Bounding an observable with 2-RDM conditions: 6 electrons in 5 orbitals of chlorofluoromethane

Chlorofluoromethane (CH₂ClF, SMILES FCCl). Bond lengths in Å: C–Cl 1.78; C–H4 1.09. We keep 6 electrons in 5 delocalized RHF/def2-SVP orbitals, named by their main parts, and freeze the other 28. Filled in the mean field: 1 = σ(C–Cl) + σ(C–H4), 2 = σ(C–Cl) − σ(C–H4), 3 = p(Cl). Empty: 4 = σ*(C–Cl), 5 = σ*(C–H4).

H = Σ h_pq E_pq + ½ Σ (pq|rs)(E_pq E_rs − δ_qr E_ps), where E_pq = a_p†a_q + b_p†b_q, and a and b annihilate up and down electrons. Our bounds are for this finite model, defined by these rounded integrals, with h_pq = h_qp, (pq|rs) = (qp|rs) = (rs|pq) and all others zero. Repulsion integrals under 10 were replaced by their mean field. All energies are in millihartree.
h11 = −3032, h22 = −2680, h33 = −2324, h44 = −2225, h55 = −1773, h12 = −118, h13 = −15, h14 = −106, h15 = −157, h23 = −11, h24 = 61, h25 = 139, h34 = 11, h45 = −28
(11|11) = 573, (11|22) = 506, (11|33) = 367, (11|44) = 510, (11|55) = 483, (22|22) = 522, (22|33) = 317, (22|44) = 449, (22|55) = 525, (33|33) = 522, (33|44) = 392, (33|55) = 241, (44|44) = 535, (44|55) = 410, (55|55) = 624
(12|12) = 142, (13|13) = 20, (14|14) = 94, (15|15) = 59, (23|23) = 17, (24|24) = 65, (25|25) = 105, (34|34) = 19, (45|45) = 24
(11|14) = 68, (11|15) = 52, (11|23) = 12, (11|25) = −36, (11|45) = 20, (22|12) = −54, (22|13) = −11, (22|14) = 45, (22|15) = 20, (22|23) = 18, (22|24) = 37, (22|25) = −20, (33|12) = 92, (33|13) = 14, (33|14) = −55, (33|15) = 17, (33|23) = −20, (33|24) = −70, (33|25) = −18, (44|12) = 61, (44|14) = 59, (44|15) = 59, (44|24) = 14, (44|25) = −74, (55|12) = −131, (55|13) = −14, (55|14) = 82, (55|23) = 32, (55|24) = 72, (55|45) = 12
(12|13) = 10, (12|14) = −30, (12|15) = 10, (12|23) = −24, (12|24) = −41, (12|25) = −30, (12|45) = −14, (13|23) = 12, (13|34) = −16, (14|15) = 31, (14|24) = 54, (14|25) = −30, (15|25) = −66, (23|24) = 11, (23|34) = −12, (24|25) = −19, (24|45) = −14, (25|35) = 11, (25|45) = 22

We want two-sided bounds on A = E41, the one-electron density matrix element between orbital 1 and σ*(C–Cl), in the lowest singlet. Which conditions matter for it? The variational 2-RDM (two-electron reduced density matrix) lower bound, or bootstrap, is a semidefinite program. Its unknowns are the one- and two-body moments (expectation values), and it minimizes ⟨H⟩ under conditions that the true state meets. The moments that it finds, the minimizer, need not be those of any state. They can be taken real, and averaged over spin rotations. We start with the sum rules ⟨N⟩ = 6, ⟨E_pq N⟩ = 6⟨E_pq⟩ and ⟨S²⟩ = 0, and with ⟨O†O⟩ ≥ 0 for every O that removes two electrons (the P condition), adds two (Q) or moves one (G). To bound A, we minimize ⟨A⟩ or ⟨−A⟩ instead, with the ceiling ⟨H⟩ ≤ −10082.71, which is just above the energy of the trial state. At each step we try further conditions, going on to larger ones, up to a limit, if none gains much. We shortlist them by their results, and from that list keep the cheapest that narrows the range at least three quarters as much as the best. Tables also give the gain in the energy bound.

For orbital 1, say, α1 = a1†a1, β1 = b1†b1, α1′ = 1 − α1, n1 = E11, m1 = 2 − n1, S1 is its spin, and z1, s1 and d1 project on zero, single and double occupation. A configuration lists the number of electrons in each orbital. We compare with a trial state, here the lowest singlet eigenvector, at −10082.715. Its main configurations, with their weights rounded down, are 22200 98.1%, 20202 0.39%, 11220 0.31%, 02220 0.31%, 11202 0.28%, 20220 0.23%. Numbers are computed in floating point unless they are called proved. Proved bounds are rounded outwards. Unproved energies and gains can be off by 1 in their last digit, as we round them so that they add up. Working uses the printed numbers, an expectation value given without working uses the unrounded moments, and a 0 may be a small number rounded.

The trial state has ⟨A⟩ = 0.0073. Adding λA to H, made Hermitian, would change its energy by λ⟨A⟩ − ½χλ² to second order, with χ = 1.04 per hartree. So actual states with a small extra energy g can shift ⟨A⟩ by about √(2χg). P, Q and G bound the energy by −10083.691, which is g = 0.981 below the ceiling, and that suggests a range of ±0.0452. Diagonalizing H + λA for all λ shows that actual singlet states within that g shift it by −0.0451 and +0.0451 at most.

Step 1. The range is −0.0387 to 0.0514, a width of 0.0901. We always look at the end that is further from the trial state's value. Here that is the lower end, the minimizer of ⟨A⟩. We show a few of the moments, rounded, in units of 10⁻⁴. We mostly pick ones that differ a lot from the trial state's, or that A or a test below depends on.
moment | meaning | trial state | minimizer
d5 | σ*(C–H4) doubly occupied | 78 | 85
m1 | holes in orbital 1 | 159 | 178
n4n5 | electrons in σ*(C–Cl) times electrons in σ*(C–H4) | 20 | 54
E41 | an electron from orbital 1 to σ*(C–Cl) | 73 | −387
E41n4 | an electron from orbital 1 to σ*(C–Cl), times electrons in σ*(C–Cl) | −10 | 18
E12E54 | electrons from orbital 2 to orbital 1 and from σ*(C–Cl) to σ*(C–H4) | 90 | 101
E51E52 | electrons from orbital 1 to σ*(C–H4) and from orbital 2 to σ*(C–H4) | 757 | 861
Against the trial state, the minimizer changes the terms of H that move no electrons by +1.57. Among the others, it saves most on moving two electrons from orbitals 1 and 2 to σ*(C–H4) (−1.38), then a pair from orbital 1 to σ*(C–Cl) (−1.33), then two electrons from orbital 2 to σ*(C–Cl) and σ*(C–H4) (−0.47).
With K = n4 + n5 electrons excited, ⟨K(K − 1)⟩/⟨K⟩ would be 1 for double excitations alone. It is 1.02 in the trial state and 1.20 in the minimizer, whose excitations come in larger bunches.

In the first two steps we search separately for broken equations ⟨[H, E_pq]⟩ = 0, and may reserve a numbered test for one of them, even if other kinds of test promise more. To find the other numbered tests, we scan thousands of simple inequalities at the minimizer, and pick a few that it breaks, favouring short ones with a large estimated gain.

(1) An eigenstate's energy doesn't change to first order when orbital 1 is rotated into σ*(C–Cl), so ⟨[H, E41]⟩ = 0. We write out the commutator's largest terms, with the moments as plain numbers, and add the others last.
⟨[H, E41]⟩ = ⟨946 E41 + 41 E42² + 44 E41E42 + 164 n5 − 131 m2 − 2 + 101 E42 + …⟩ = 946(−0.0387) + 41(−0.0953) + 44(−0.0729) + 164(0.0181) − 131(0.02) − 2 + 101(0.0191) + 0.64 ≈ −42.81, which is impossible.

Erdahl's T2 condition is ⟨O†O + OO†⟩ ≥ 0 for any sum O of products of a creator followed by two annihilators. The three-body terms cancel.
(2) This tests the amplitude for moving two electrons from orbital 2 and σ*(C–Cl) to orbital 1 and σ*(C–H4) with the T2 operators u = b5†a2a5, v = b4†a1a5 and w = b5†a1a4, writing (u,v) for ⟨u†v + vu†⟩.
(u,u) = ⟨α2α5β5′ + α2′α5′β5⟩ = ⟨½ n5 − d5 + ⅔ S2·S5⟩ = ½(181) − 85 + ⅔(−3) = 3.5
(v,v) = ⟨α1β4′α5 + α1′β4α5′⟩ = ⟨½ n5 + ¼ m1n4 − ¼ m1n5 − ¼ n4n5 + ⅓ S1·S4 + ⅓ S1·S5 + ⅓ S4·S5⟩ = ½(181) + ¼(251) − ¼(137) − ¼(54) + ⅓(−9) + ⅓(0) + ⅓(−5) ≈ 101
(w,w) = ⟨α1α4β5′ + α1′α4′β5⟩ = ⟨½ n4 − ¼ m1n4 + ¼ m1n5 − ¼ n4n5 + ⅓ S1·S4 + ⅓ S1·S5 + ⅓ S4·S5⟩ = ½(206) − ¼(251) + ¼(137) − ¼(54) + ⅓(−9) + ⅓(0) + ⅓(−5) ≈ 56
(u,v) = ⟨−a1†b5†b4a2⟩ = ⟨−⅓ E12E54 − ⅙ E52E14⟩ = −⅓(101) − ⅙(−86) ≈ −19.3
(u,w) = ⟨a2†a5†a4a1⟩ = ⟨⅙ E21E54 − ⅙ E51E24⟩ = ⅙(−35) − ⅙(42) ≈ −12.8
(v,w) = ⟨−a5†b5†b4a4⟩ = ⟨−½ E54²⟩ = −½(26) = −13
For O = 4u + v + w, (O,O) = 16(3.5) + 101 + 56 + 8(−19.3) + 8(−12.8) + 2(−13) ≈ −70, which is impossible. The trial state gives 16.4.

T2′ extends T2 by letting each of its two squares add its own single annihilators, on any of the same orbitals, to O. Braces limit O to some orbitals. Three sets in braces give the orbitals for each of O's three factors. Doublet or quartet limits O to that spin. We can ask that a few orbitals have a positive reduced density matrix, with only the electron numbers and spins that the other orbitals can complete. Its higher moments are new unknowns, shared with any other condition on those orbitals. The Brillouin conditions are ⟨[H, E_pq]⟩ = 0, which holds in any eigenstate.
A condition's cost is its number of Lagrange multipliers: one for an equation or inequality, and r(r + 1)/2 for each spin block with r rows, which makes 1000 for P, Q and G.
To search for good orbitals for a type of condition, we estimate the gains of many choices for the end that we look at, solve with up to three of the most promising, and list the best for that end. Other candidates may just take the orbitals of a numbered test. In all we solve with 16 conditions, and list 8.
condition | cost | energy gain | least ⟨A⟩ | greatest ⟨A⟩ | width
(2) alone | 1 | 0.129 | −0.0351 | 0.0488 | 0.0839
(1) alone | 1 | 0.000 | −0.0026 | 0.0155 | 0.0181
Brillouin conditions | 10 | 0.000 | 0.0027 | 0.0107 | 0.0080
quartet T2 on {1,4,5} | 45 | 0.329 | −0.0306 | 0.0432 | 0.0738
T2′ on {1,2} | 81 | 0.000 | −0.0387 | 0.0514 | 0.0901
density matrix of {1,4,5} | 91 | 0.431 | −0.0268 | 0.0407 | 0.0675
(2) for every choice of orbitals | 120 | 0.193 | −0.0339 | 0.0475 | 0.0814
T2′ on {1,2}†{4,5}{4,5} | 139 | 0.346 | −0.0291 | 0.0434 | 0.0725
The Brillouin conditions close 0% of the energy gap, but 91% of the range. We keep (1) alone.

Step 2. We look at the lower end, the minimizer of ⟨A⟩.
moment | meaning | trial state | minimizer
d5 | σ*(C–H4) doubly occupied | 78 | 87
n4n5 | electrons in σ*(C–Cl) times electrons in σ*(C–H4) | 20 | 54
E41 | an electron from orbital 1 to σ*(C–Cl) | 73 | −26
E42 | an electron from orbital 2 to σ*(C–Cl) | 111 | 477
E51E52 | electrons from orbital 1 to σ*(C–H4) and from orbital 2 to σ*(C–H4) | 757 | 910
⟨K(K − 1)⟩/⟨K⟩ is 1.19, against 1.02 in the trial state.

(3) An eigenstate's energy doesn't change to first order when σ*(C–Cl) is rotated into orbital 2, so ⟨[H, E24]⟩ = 0.
⟨[H, E24]⟩ = ⟨−716 E42 − 30 E41² − 55 E41E42 + 68 E42E52 − 22 E52² − 122 n5 + 23 E42² + …⟩ = −716(0.0477) − 30(−0.1307) − 55(−0.0673) + 68(0.0424) − 22(−0.1221) − 122(0.0188) + 23(−0.0861) + (−1.13) ≈ −26.37, which is impossible.

(4) This tests the amplitude for moving two electrons from orbital 1 and σ*(C–Cl) to orbital 2 and σ*(C–H4) with the T2 operators u = b5†a2a5, v = b5†a1a4 and w = b4†a1a5.
(u,u) = ⟨α2α5β5′ + α2′α5′β5⟩ = ⟨½ n5 − d5 + ⅔ S2·S5⟩ = ½(188) − 87 + ⅔(−5) ≈ 3.7
(v,v) = ⟨α1α4β5′ + α1′α4′β5⟩ = ⟨½ n4 − ¼ m1n4 + ¼ m1n5 − ¼ n4n5 + ⅓ S1·S4 + ⅓ S1·S5 + ⅓ S4·S5⟩ = ½(196) − ¼(244) + ¼(140) − ¼(54) + ⅓(−2) + ⅓(−1) + ⅓(−6) = 55.5
(w,w) = ⟨α1β4′α5 + α1′β4α5′⟩ = ⟨½ n5 + ¼ m1n4 − ¼ m1n5 − ¼ n4n5 + ⅓ S1·S4 + ⅓ S1·S5 + ⅓ S4·S5⟩ = ½(188) + ¼(244) − ¼(140) − ¼(54) + ⅓(−2) + ⅓(−1) + ⅓(−6) = 103.5
(u,v) = ⟨a2†a5†a4a1⟩ = ⟨⅙ E21E54 − ⅙ E51E24⟩ = ⅙(−48) − ⅙(51) = −16.5
(u,w) = ⟨−a1†b5†b4a2⟩ = ⟨−⅓ E12E54 − ⅙ E52E14⟩ = −⅓(100) − ⅙(−84) ≈ −19.3
(v,w) = ⟨−a5†b5†b4a4⟩ = ⟨−½ E54²⟩ = −½(21) = −10.5
For O = 5u + 2v + w, (O,O) = 25(3.7) + 4(55.5) + 103.5 + 20(−16.5) + 10(−19.3) + 4(−10.5) = −147, which is impossible. The trial state gives 86.

T1 is like T2, but for products of three annihilators. A triangle inequality says that the probabilities of an occupation pattern on three spin orbitals and of its opposite have a nonnegative sum.
We solve with 14 conditions, and list 9.
condition | cost | energy gain | least ⟨A⟩ | greatest ⟨A⟩ | width
(3) alone | 1 | 0.000 | −0.0001 | 0.0131 | 0.0132
Brillouin conditions | 10 | 0.000 | 0.0027 | 0.0107 | 0.0080
quartet T1 | 55 | 0.000 | −0.0026 | 0.0155 | 0.0181
density matrix of {2,4,5} | 91 | 0.438 | 0.0004 | 0.0139 | 0.0135
(4) for every choice of orbitals | 120 | 0.101 | −0.0013 | 0.0155 | 0.0168
T2 on {4,5}†{1,2}{4,5} | 172 | 0.591 | 0.0008 | 0.0137 | 0.0129
T1 on {1,2,4,5} | 220 | 0.667 | 0.0023 | 0.0125 | 0.0102
all triangle inequalities | 240 | 0.000 | −0.0026 | 0.0155 | 0.0181
T2′ on {1,2,4}†{5}{1,2,5} | 297 | 0.379 | 0.0004 | 0.0149 | 0.0145
We keep the Brillouin conditions.

Step 3. We look at the lower end, the minimizer of ⟨A⟩.
moment | meaning | trial state | minimizer
d5 | σ*(C–H4) doubly occupied | 78 | 94
z1 | orbital 1 empty | 46 | 54
n4n5 | electrons in σ*(C–Cl) times electrons in σ*(C–H4) | 20 | 64
E41 | an electron from orbital 1 to σ*(C–Cl) | 73 | 27
E51E52 | electrons from orbital 1 to σ*(C–H4) and from orbital 2 to σ*(C–H4) | 757 | 1001
⟨K(K − 1)⟩/⟨K⟩ is 1.28, against 1.02 in the trial state.

(5) An odd number of electrons in orbital 2 leaves a net spin. With Y = m2 − 1 and T = 2 S1 + S2, Y + 2Tz is odd, so its square is at least 1, and averaging over rotations gives 3Y² + 4T² ≥ 3.
⟨Y²⟩ = ⟨1 − m2 + 2 z2⟩ = 9933
⟨T²⟩ = ⟨3 s1 + ¾ s2 + 4 S1·S2⟩ = 44
⟨3Y² + 4T² − 3⟩ = 3(9933) + 4(44) − 30000 = −25, which is impossible. The trial state gives 64.

(6) This tests the amplitude for moving an electron from σ*(C–Cl) to σ*(C–H4) with the T2 operators u = b5†a2a5, v = b4†a1a4 and w = b4†a2a5.
(u,u) = ⟨α2α5β5′ + α2′α5′β5⟩ = ⟨½ n5 − d5 + ⅔ S2·S5⟩ = ½(202) − 94 + ⅔(−5) ≈ 3.7
(v,v) = ⟨α1α4β4′ + α1′α4′β4⟩ = ⟨½ n4 − d4 + ⅔ S1·S4⟩ = ½(164) − 76 + ⅔(−2) ≈ 4.7
(w,w) = ⟨α2β4′α5 + α2′β4α5′⟩ = ⟨½ n5 + ¼ m2n4 − ¼ m2n5 − ¼ n4n5 + ⅓ S2·S4 + ⅓ S2·S5 + ⅓ S4·S5⟩ = ½(202) + ¼(149) − ¼(286) − ¼(64) + ⅓(2) + ⅓(−5) + ⅓(−8) ≈ 47
(u,v) = 0
(u,w) = ⟨b5†b4α2′ − b5†b4α5⟩ = ⟨−½ E54n5 + ⅓ E54m2 − ⅙ E52E24⟩ = −½(−3) + ⅓(−86) − ⅙(−56) ≈ −17.8
(v,w) = ⟨a2†a5†a4a1⟩ = ⟨⅙ E21E54 − ⅙ E51E24⟩ = ⅙(−43) − ⅙(44) = −14.5
For O = 4u + 3v + 2w, (O,O) = 16(3.7) + 9(4.7) + 4(47) + 24(0) + 16(−17.8) + 12(−14.5) ≈ −169, which is impossible. The trial state gives 50.

We solve with 12 conditions, and list 6.
condition | cost | energy gain | least ⟨A⟩ | greatest ⟨A⟩ | width
(5) alone | 1 | 0.000 | 0.0028 | 0.0107 | 0.0079
(6) alone | 1 | 0.148 | 0.0034 | 0.0107 | 0.0073
density matrix of {1,2} | 15 | 0.000 | 0.0028 | 0.0107 | 0.0079
T2 on {1,4,5}†{5}{1,2} | 99 | 0.329 | 0.0036 | 0.0104 | 0.0068
T1 on {1,2,4,5} | 220 | 0.671 | 0.0051 | 0.0097 | 0.0046
T2′ on {2,4,5}†{2}{1,4,5} | 396 | 0.422 | 0.0043 | 0.0105 | 0.0062
We keep T1 on {1,2,4,5}.

Step 4. We look at the upper end, the minimizer of ⟨−A⟩.
moment | meaning | trial state | minimizer
n4 | electrons in σ*(C–Cl) | 196 | 233
m2n4 | holes in orbital 2 times electrons in σ*(C–Cl) | 173 | 228
E41 | an electron from orbital 1 to σ*(C–Cl) | 73 | 97
E42² | a pair from orbital 2 to σ*(C–Cl) | −957 | −1117
E41E42 | electrons from orbital 1 to σ*(C–Cl) and from orbital 2 to σ*(C–Cl) | −795 | −888

We solve with 9 conditions, and list 4.
condition | cost | energy gain | least ⟨A⟩ | greatest ⟨A⟩ | width
density matrices of {1,2,5}, {1,4,5} and {2,4,5} | 273 | 0.155 | 0.0059 | 0.0090 | 0.0031
density matrix of {1,2,4,5} | 475 | 0.291 | 0.0068 | 0.0079 | 0.0011
T2′ on {2,4,5} | 606 | 0.051 | 0.0053 | 0.0095 | 0.0042
T2 on {1,2,4,5}†{5}{1,2,3,4} | 664 | 0.118 | 0.0057 | 0.0093 | 0.0036
We keep the density matrix of {1,2,4,5}.

For comparison, we add whole conditions to P, Q and G in place of ours.
condition | cost | energy gap | width | width with the Brillouin conditions too
all of T1 | 875 | 0.081 | 0.0267 | 0.0023
all of T2′ | 10455 | 0.001 | 0.0068 | 0.0006

For the conditions that we kept, the Lagrange multipliers write A and −A as constants plus terms with nonnegative expectation values (sum-of-squares certificates, too long to print). Rounding them and the trial state, checking in exact arithmetic and rounding the result outwards proves 0.0068 ≤ ⟨A⟩ ≤ 0.0079.